Fermions at fillings 1/5, 2/5 and 4/7 of the n = 3 Landau level, with dipolar repulsion

Spin-polarized fermions on the infinite plane are confined to the n = 3 Landau level, with ν particles per flux quantum. Lengths are in magnetic lengths. Parallel dipoles stand side by side in a frozen Gaussian transverse state with oscillator length 0.6. The net contact term is tuned to zero, and the rest falls as 1/r³. The pair potential is v(r) = (4/√π) ∫₀^∞ s² exp(−s²r²) ds/(1 + 0.72s²)^(3/2). The level's form factor is F = 1 − (3/2)x + (3/8)x² − (1/48)x³, with x = k². We bound ε, the least interaction energy per particle less the uniform mean field, in this projected model.

Bounds are rounded outwards: lower ones and their terms down, and upper ones (the trial states' energies) up. Gaps and percentages come from the printed numbers.

The guiding centres Rⱼ have a structure factor s = ⟨|Σⱼ exp(ik·Rⱼ)|²⟩/N ≥ 0, averaged over angles and without the mean density's peak. Write x = k² and [f] = ∫s f exp(−x/2) dx. A particle has on average aₘ = 2ν − 2(−1)ᵐ + [Lₘ] ≥ 0 partners of relative angular momentum m, with Laguerre's Lₘ(x). The statistics make aₘ = 0 for even m. Pairs of holes can't be negative in number either, so aₘ ≥ 8 − 4/ν for odd m. With U = (1 − (3/2)x + (3/8)x² − (1/48)x³)² v̂/(4π), ε = ε₀ + [U]/2, where ε₀ = −½∫U exp(−x/2) dx = −0.15546, rounded down. Since s ≥ 0, any W ≤ U has [W] ≤ [U]. A certificate is a W whose moment the constraints bound from below. Interval arithmetic proves each inequality for all x > 0.

Those are the pair constraints. For three-fermion operators O, ⟨O†O + OO†⟩ ≥ 0 gives matrix conditions on the same unknowns. T2 is for a pair with odd m and a hole with angular momentum j about it, up to some m + j. Its diagonal is aₘ/4 + [ψ] ≥ 1, where ψ = 2(i!/(i + l)!) xˡ Lᵢ⁽ˡ⁾(x)² exp(−x/2), i = min(m, j) and l = |m − j|. T1 is for three particles, up to some total angular momentum, and starts with 3a₁ + a₃ ≥ 16 − 16/(3ν).

ν = 1/5.
W = 0.0508L₀ + 0.0214L₂ + 0.0068L₃ + 0.0232L₄ + 0.0157L₅ + 0.0334L₆ + 0.0093L₇ = 0.1606 − 0.5x + 1.0343x²/2 − 1.2501x³/6 + 0.9282x⁴/24 − 0.4114x⁵/120 + 0.0985x⁶/720 − 0.0093x⁷/5040 ≤ U

x | 0.5 | 0.9 | 2 | 4.1 | 7 | 9.9 | 15
U | 0.0472 | 0.0013 | 0.1171 | 0.0151 | 0.4206 | 0.8170 | 4.684
W | 0.0162 | 0.0010 | 0.0800 | 0.0148 | 0.3510 | 0.8150 | 3.394

So [W] = 0.194 − 0.3212ν + 0.0068a₃ + 0.0157a₅ + 0.0093a₇, and ε ≥ −0.15546 + 0.06488 = −0.09058.

ν = 2/5. Use T2 for m = 5 and j = 4, with ψ = (2/5)x(5 − 10x + 5x² − (5/6)x³ + (1/24)x⁴)² exp(−x/2). The optimum with pair constraints alone violates it, with a₅/4 + [ψ] = 0.589.
W = 0.0307L₀ + 0.0191L₂ + 0.0132L₄ + 0.00685L₅ + 0.0265L₆ + 0.0047L₇ + 0.007ψ = 0.10105 − 0.31715x + 0.663x²/2 − 0.8158x³/6 + 0.60945x⁴/24 − 0.26455x⁵/120 + 0.0594x⁶/720 − 0.0047x⁷/5040 + 0.007ψ ≤ U

x | 0.5 | 0.9 | 2 | 4.7 | 7 | 10.2 | 15
U | 0.0472 | 0.0013 | 0.1171 | 0.0009 | 0.4206 | 0.7525 | 4.684
W | 0.0113 | 0.0009 | 0.0480 | 0.0005 | 0.3638 | 0.7471 | 4.671

So [W] = 0.1629 − 0.2021ν + 0.0051a₅ + 0.0047a₇ + 0.007(a₅/4 + [ψ] − 1), and ε ≥ −0.15546 + 0.04103 = −0.11443.

ν = 4/7. Use T2 for m = 5 and j = 4, with ψ = (2/5)x(5 − 10x + 5x² − (5/6)x³ + (1/24)x⁴)² exp(−x/2). The optimum with pair constraints alone violates it, with a₅/4 + [ψ] = 0.685.
W = 0.0306L₀ + 0.019L₂ + 0.0131L₄ + 0.0069L₅ + 0.0265L₆ + 0.0046L₇ + 0.0072ψ = 0.1007 − 0.3161x + 0.6607x²/2 − 0.8124x³/6 + 0.6061x⁴/24 − 0.2625x⁵/120 + 0.0587x⁶/720 − 0.0046x⁷/5040 + 0.0072ψ ≤ U

x | 0.5 | 0.9 | 2 | 4.6 | 7 | 10.2 | 15
U | 0.0472 | 0.0013 | 0.1171 | 9×10⁻⁶ | 0.4206 | 0.7525 | 4.684
W | 0.0113 | 0.0009 | 0.0480 | −0.0005 | 0.3633 | 0.7479 | 4.613

So [W] ≥ 0.05721 + 0.0051(a₅ − 1) + 0.0046(a₇ − 1) + 0.0072(a₅/4 + [ψ] − 1), and ε ≥ −0.15546 + 0.02860 = −0.12686.

Upper bounds come from Hartree–Fock states. Uniform occupation gives νε₀, and each density wave adds its direct energy less its exchange. One crystal that converged poorly is left out.

State | ν = 1/5 | ν = 2/5 | ν = 4/7
uniform occupation | −0.0310 | −0.0621 | −0.0888
stripes | −0.0629 (period 6.8) | −0.0942 (period 7.2) | −0.1121 (period 7.2)
triangular Wigner crystal | −0.0546 | −0.0753 | −0.0996 (of holes)
triangular crystal of 2-particle bubbles | −0.0718 | −0.0788 | −0.0991 (of holes)
triangular crystal of 3-particle bubbles | −0.0591 | −0.0923 | −0.1089 (of holes)
triangular crystal of 4-particle bubbles | – | −0.0946 | −0.1116 (of holes)
triangular crystal of 5-particle bubbles | – | −0.0899 | −0.1095 (of holes)

Optimized lower bounds follow, first from the pair constraints up to a given m, and last with one group of them left out.

Constraints | ν = 1/5 | ν = 2/5 | ν = 4/7 | Time
s ≥ 0 alone | −0.1555 | −0.1555 | −0.1555 | –
m ≤ 1 | −0.1555 | −0.1555 | −0.1555 | 0.04 s
m ≤ 3 | −0.1555 | −0.1555 | −0.1555 | 0.05 s
m ≤ 5 | −0.1555 | −0.1555 | −0.1555 | 0.06 s
m ≤ 7 | −0.0902 | −0.1153 | −0.1276 | 0.1 s
m ≤ 11 | −0.0815 | −0.1145 | −0.1273 | 0.1 s
m ≤ 15 | −0.0813 | −0.1145 | −0.1273 | 0.2 s
m ≤ 19 | −0.0812 | −0.1145 | −0.1273 | 0.2 s
pairs and T1 to 15 | −0.0812 | −0.1097 | −0.1215 | 0.3 s
pairs and T2 to 4 | −0.0812 | −0.1145 | −0.1273 | 0.2 s
pairs and T2 to 10 | −0.0810 | −0.1071 | −0.1210 | 0.5 s
pairs and T1 to 15 and T2 to 16 | −0.0805 | −0.1058 | −0.1198 | 1.6 s
m ≤ 19 without the statistics' zeros | −0.0814 | −0.1146 | −0.1273 | –
m ≤ 19 without aₘ ≥ 0 | −0.1063 | −0.1186 | −0.1273 | –
m ≤ 19 without hole pairs | – | – | −0.1291 | –

With gaps relative to the best trial state's gain over uniform occupation:
At ν = 1/5, −0.0805 ≤ ε ≤ −0.0718 (21%); T1 and T2 close 7.4% of the gap that pairs leave.
At ν = 2/5, −0.1058 ≤ ε ≤ −0.0946 (34%); T1 and T2 close 44% of the gap that pairs leave.
At ν = 4/7, −0.1198 ≤ ε ≤ −0.1121 (33%); T1 and T2 close 49% of the gap that pairs leave.

The first amplitudes at the relaxations' optima are uncertified, and 0 means under 0.0005.

m | 1 | 3 | 5 | 7
pseudopotential Vₘ | 0.0533 | 0.0483 | 0.0495 | 0.0346
ν = 1/5: aₘ with pair constraints | 0.56 | 0 | 0 | 0
with T1 and T2 | 0.67 | 0 | 0 | 0
in the best trial state | 1.00 | 0.005 | 0.04 | 0.20
ν = 2/5: aₘ with pair constraints | 2.02 | 0.83 | 0 | 0
with T1 and T2 | 1.72 | 1.11 | 0.49 | 0.25
in the best trial state | 1.82 | 1.04 | 0.90 | 1.04
ν = 4/7: aₘ with pair constraints | 2.48 | 1.98 | 1.00 | 1.00
with T1 and T2 | 2.35 | 1.92 | 1.56 | 1.28
in the best trial state | 2.46 | 1.83 | 1.76 | 1.94